A donor in a prolate valley and a parabolic well

The masses along x, y and z are 1, 1 and 5. In effective atomic units H = ½p_x² + ½p_y² + 0.1p_z² + 0.025z² − 1/r. Enclose E, the second level with L_z = m = 0 and even parity under z → −z, in the 3D continuum.

Bounds are rounded outwards (lower ones down, upper ones up). Gaps and percentages come from the printed numbers.

Without the attraction the spectrum starts at E₀ = 0.05, the zero-point energy of the well.

Lowering every inverse mass to 0.2 and dropping the harmonic term leaves a Coulomb level with n = 2, so E ≥ −1/(2·0.2·2²) ≥ −0.6250.

To prove E ≥ ε, show that H − ε has at most one negative eigenvalue. For a share t of the kinetic energy, write H − ε = [t(p² + λ²)/2 − 1/r] + W. The bracket is diagonal in the Sturmians, which are Coulomb functions with the common exponent λ and ⟨1/r⟩ = 1. Its entries are tλn − 1, with n = radial nodes + ℓ + 1, so only the first few are negative. W is a sum of squares ‖Xψ‖². Projecting each Xψ on a few Sturmians can only lower it, and leaves a finite matrix (Bazley–Fox).

Take t = 0.2, λ = 1.9 and ε = −0.3611, so that W = 0.4(p_x² + p_y²) + 0.025z² + 0.0001. Drop the last term, which is positive. Let c₁ to c₈ be ψ's coefficients on (nℓ) = 1s, 2s, 3s, 3d, 4s, 4d, 5s, 5d. The bracket is nonnegative on all others, and on these it gives
  −0.62c₁² − 0.24c₂² + 0.14c₃² + 0.14c₄² + 0.52c₅² + 0.52c₆² + 0.9c₇² + 0.9c₈².
Projected on n ≤ 3, the term in p_x² + p_y² adds
  0.4560(c₁ + (√2/3)c₂ − (√3/3)c₃ + (√6/3)c₄ − (1/3)c₅ + (1/3)c₆)²
  + 0.5067(c₂ − (√2/2)c₅ + (√2/2)c₆)².
The term in z² adds
  0.003645(c₁ − (3√2/2)c₂ + √3 c₃ + √6 c₄ − (1/2)c₅ − c₆)²
  + 0.009112(c₂ − √6 c₃ − (4√3/5)c₄ + (3√2/2)c₅ + (9√2/5)c₆ − (√10/5)c₇ − (2√7/5)c₈)².
The sum has the diagonal −0.160, 0.394, 0.358, 0.483, 0.866, 0.887, 0.904, 0.910. Eliminating c₈ down to c₁ gives the pivots 0.910, 0.904, 0.886, 0.793, 0.454, 0.278, 0.037, −0.529. With only one negative pivot, E ≥ −0.3611.

Now every square is projected on n ≤ N + 1 and ℓ ≤ max ℓ + 1. The upper bound is Rayleigh–Ritz's on n ≤ N, with its own λ, and both are checked in interval arithmetic.
N | max ℓ | functions | λ | t | lower | upper | gap/binding | seconds, given λ
2 | 1 | 2 | 1.9 | 0.19 | −0.37 | −0.03 | 1.6 | 0.06
3 | 2 | 4 | 1.8 | 0.19 | −0.33 | −0.072 | 1.2 | 0.06
5 | 4 | 9 | 1.5 | 0.19 | −0.226 | −0.137 | 0.41 | 0.06
7 | 6 | 16 | 1.5 | 0.17 | −0.189 | −0.1579 | 0.14 | 0.06
10 | 9 | 30 | 2 | 0.098 | −0.1707 | −0.16464 | 0.028 | 0.07
14 | 13 | 56 | 2.5 | 0.064 | −0.1668 | −0.16522 | 0.0073 | 0.07
20 | 17 | 108 | 3 | 0.045 | −0.16571 | −0.165318 | 0.0018 | 0.09
28 | 21 | 198 | 4 | 0.026 | −0.16544 | −0.165330 | 5.1e-4 | 0.2
40 | 27 | 378 | 5 | 0.016 | −0.165362 | −0.1653324 | 1.4e-4 | 0.5
55 | 35 | 684 | 6 | 0.011 | −0.1653416 | −0.1653327 | 4.1e-5 | 1
The binding energy obeys 0.2153327 ≤ E₀ − E ≤ 0.2153416, and relative gaps use its lower end. The earlier lower bounds fall short of the best upper one by 213% (heaviest mass) and 91% (the worked projection).

At N = 28 and ε = −0.16544, W = 0.487(p_x² + p_y²) + 0.087|p_z − ½iz|² + 0.00325z² + 0.00094. Without the term in p_x² + p_y², the bound is −2.6; without |p_z − ½iz|², the bound is −0.45; without z², the bound is −0.1713.

Keeping only the lowest angular momenta, at N = 28 and the same λ, with t searched afresh:
max ℓ | its weight in ψ at N = 55 (uncertified) | lower | upper
0 | 0.7812 | −0.39 | −0.04
2 | 0.1778 | −0.248 | −0.138
4 | 0.0333 | −0.180 | −0.1593
6 | 0.0061 | −0.16624 | −0.1640
8 | 0.0012 | −0.16557 | −0.16505

The best Ritz function's moments (uncertified) are ⟨1/r⟩ ≈ 0.504, ⟨x² + y²⟩ ≈ 11.0, ⟨z²⟩ ≈ 1.74, ⟨p_x² + p_y²⟩ ≈ 0.354 and ⟨p_z²⟩ ≈ 1.18.

Other levels, bounded the same way:
sector | level | lower | upper | level − E ≥ | ≤
m = 1, even in z | 1 | −0.13743 | −0.13742 | 0.02790 | 0.02793
m = 2, even in z | 1 | −0.02704 | −0.02701 | 0.13829 | 0.13834
m = 0, even in z | 1 | −0.78703 | −0.78700 | −0.62170 | −0.62165

Varying the coefficient of z²:
coefficient of z² | E₀ | binding at least | at most
0.004 | 0.02 | 0.23233 | 0.23236
0.016 | 0.04 | 0.22251 | 0.22254
0.025 | 0.05 | 0.21533 | 0.21535
0.064 | 0.08 | 0.19552 | 0.19556